The low levels of He₂H₆⁹⁺ as a piece of the diamond lattice

Nuclei 1–8, of charges 1, 1, 1, 1, 1, 2, 1, 2, are fixed at (0,3,1), (1,2,0), (1,4,2), (2,1,1), (2,3,3), (3,0,0), (3,2,2) and (4,1,3), in units of 1.2/√3. An electron in ℝ³, at distances r₁, …, r₈ from them, has H = −½Δ − 1/r₁ − … − 1/r₅ − 2/r₆ − 1/r₇ − 2/r₈ in atomic units. Which levels lie below −3.78125, and in what order?

Bounds are rounded outwards (lower ones down, upper ones up). Gaps come from the printed bounds.

The point group C₂ makes the sites within {1,3}, {2,5}, {4,7} and {6,8} equivalent. Its 2 symmetry sectors are named here by a function that belongs to each, about the centroid, (s) being the invariant one. The second level of (s) is called 2(s). One s orbital on each of the 8 sites spans 4×(s) and 4×(z), and the 24 p orbitals span 12×(s) and 12×(z).

The table gives the distances Rᵢⱼ and, from their unrounded values, the potential of the other charges Zⱼ and ⟨H⟩ (rounded up) in each nucleus's own 1s orbital.
site | to 1 | to 2 | to 3 | to 4 | to 5 | to 6 | to 7 | to 8 | Σ Zⱼ/Rᵢⱼ | 1s energy
1 | 0 | 1.2 | 1.2 | 1.96 | 1.96 | 3.02 | 2.30 | 3.39 | 4.37 | −4.45
2 | 1.2 | 0 | 1.96 | 1.2 | 2.30 | 1.96 | 1.96 | 3.02 | 4.81 | −4.83
4 | 1.96 | 1.2 | 2.30 | 0 | 1.96 | 1.2 | 1.2 | 1.96 | 5.81 | −5.51
6 | 3.02 | 1.96 | 3.39 | 1.2 | 3.02 | 0 | 1.96 | 2.30 | 3.68 | −5.65

By Birman–Schwinger, the levels below −(2.75)²/2 are as many as the eigenvalues above 2.75 of Σ ZᵢPᵢₙ/n, where Zᵢ is site i's charge and Pᵢₙ projects on its shell n of Sturmians (hydrogen orbitals with exponent 2.75) in the inner product of −½Δ + 3.78125. Past shell N, replacing 1/n by 0 can only lower that count, and by 1/(N+1) only raise it. The larger count is finite once 10/(N+1) < 2.75, from N = 3 on. Interval arithmetic gives these numbers of levels in each sector, and of states in all:
N | (s) | (z) | states | time
2 | ≥0 | ≥0 | ≥0 | 2 ms
3 | 1–16 | 0–14 | 1–30 | 10 ms
4 | 2–7 | 1–5 | 3–12 | 20 ms
6 | 3–4 | 3–4 | 6–8 | 0.1 s
8 | 4 | 3 | 7 | 0.7 s
So exactly 7 states, not counting spin, lie below −3.78125.

Moving the exponent from 2.75 until a count changes encloses each level E.
level | N=4 (0.2 s) | N=6 (0.4 s) | N=8 (2.2 s) | functions | last gap/(−E)
1(s) | [−7.01, −5.61] | [−6.53, −6.29] | [−6.464, −6.382] | 816 | 1%
2(s) | [−6.08, −4.23] | [−5.63, −5.18] | [−5.52, −5.37] | 816 | 3%
3(s) | [−5.32, −3.14] | [−4.84, −4.22] | [−4.73, −4.53] | 816 | 4%
4(s) | [−4.55, −2.56] | [−4.10, −3.73] | [−4.038, −3.962] | 816 | 2%
1(z) | [−6.84, −4.34] | [−6.01, −5.39] | [−5.86, −5.62] | 816 | 4%
2(z) | [−5.3, −3.6] | [−4.90, −4.34] | [−4.81, −4.64] | 816 | 4%
3(z) | [−4.59, −3.19] | [−4.37, −4.23] | [−4.350, −4.327] | 816 | 0.5%
Of 12 pairs of levels in different sectors, these columns order 2, 9 and 11. N = 8 proves 1(s) < 1(z) < 2(s) < (2(z), 3(s), overlapping) < 3(z) < 4(s).

The counts are also what Lehmann's method needs. If (H−λ)(H+3.78125) is negative on the span of m independent trial functions of a sector, the top m of its counted levels lie above λ. With Ritz's upper bounds, even-tempered s, p, d and f Gaussians of that symmetry give
1(s) in [−6.430433, −6.430407], 2(s) in [−5.461279, −5.461202], 3(s) in [−4.658374, −4.658291] and 4(s) in [−4.01744, −4.01705] (608 functions, 35 s);
1(z) in [−5.758353, −5.758314], 2(z) in [−4.750198, −4.750151] and 3(z) in [−4.34459, −4.34426] (608 functions, 34 s).
Taking the better of each pair of bounds, 1(s) < 1(z) < 2(s) < 2(z) < 3(s) < 3(z) < 4(s).

The first excitation, to 1(z), costs between 0.672 and 0.673.

With all lengths times 0.5, N = 8 gives 1(s) in [−11.068, −11.040], 1(z) in [−8.492, −8.423], 2(s) in [−8.450, −8.399], 2(z) in [−6.591, −6.578], 3(s) in [−5.981, −5.929], 3(z) in [−6.078, −5.986] and 4(s) in [−5.227, −5.201]. So on the way 3(s) crosses 3(z).